Uncertainty principles compared for a three-term power-law potential in three dimensions

A particle in three dimensions has H = −∇² + V with V = 4r² − r/4 − 1/r (ħ²/2m = 1). E₀ is its lowest energy with angular momentum ℓ = 1. Find which inequalities for the kinetic energy T bound E₀, and how well.

Bounds are rounded outwards (lower ones down, upper ones up). Gaps and percentages come from the rounded numbers as printed.

Writing ψ = rYf(r), with Y a spherical harmonic, makes f a radial function in 5 dimensions, with ∇²f = f″ + 4f′/r and weight r⁴.

The radial field r^q has divergence (q + 4)r^(q − 1), so Cauchy–Schwarz gives 4T⟨r^(2q)⟩ ≥ (q + 4)²⟨r^(q − 1)⟩². The power means ⟨r^k⟩^(1/k) grow with k.

Hardy, q = −1. T ≥ (9/4)⟨1/r²⟩, so H ≥ U = 4r² − r/4 − 1/r + 9/(4r²), and
  r²(U − 23/5) = 4r⁴ − r³/4 − 23r²/5 − r + 9/4 = 4(r² − r/32 − 2/3)² + (49/68)(r − 17/21)² + 577r²/65280 ≥ 0
gives E₀ ≥ 23/5 = 4.6.

Coulomb, q = 0. With s = 1/⟨1/r⟩, T ≥ 4/s². But ⟨r⟩ ≥ s points the wrong way for −r/4, so the minimum of 4s² − s/4 − 1/s + 4/s², about 6.741, is not shown to be a bound.

Heisenberg, q = 1. With s = √⟨r²⟩, T ≥ 25/(4s²). But ⟨1/r⟩ ≥ 1/s points the wrong way for −1/r, so the minimum of 4s² − s/4 − 1/s + 25/(4s²), about 8.821, is not shown to be a bound. Numerically it lies above E₀.

Sharing T. A share α holds off the attraction, as αT − ⟨1/r⟩ ≥ −1/(16α) by q = 0, and the rest uses q = 1, with s = √⟨r²⟩ and T ≥ 25/(4s²). The best share is near 0.11. For α = 1/10 the rest is at least F = 4s² − s/4 + 45/(8s²), and
  s²(F − 46/5) = 4s⁴ − s³/4 − 46s²/5 + 45/8 = 4(s² − s/32 − 7/6)² + (497/3840)(s − 80/71)² + 83/5112 ≥ 0
gives E₀ ≥ −5/8 + 46/5 = 343/40 = 8.575.

Upper bound. The mean energy of any trial state is at least E₀. The state f = e^(−a²r²/2) has ⟨rⁿ⁺²⟩/⟨rⁿ⟩ = (n + 5)/(2a²) and ⟨r⟩ = 8/(3√π·a), and kinetic energy 5a²/2. So ⟨H⟩ = 5a²/2 + 10/a² − 2/(3√π·a) − 4a/(3√π), which has a minimum near a = 1.44, and a = 23/16 gives E₀ ≤ 2645/512 + 2560/529 − 32/(69√π) − 23/(12√π) < 8.6624.

So 8.5750 ≤ E₀ ≤ 8.6624, a gap of 1.7% of the kinetic energy (5.21). Numerically (uncertified) E₀ ≈ 8.65862. On the same scale the lower bounds 4.6000 and 8.5750 miss it by 78% and 1.6%, and the upper by 0.073%.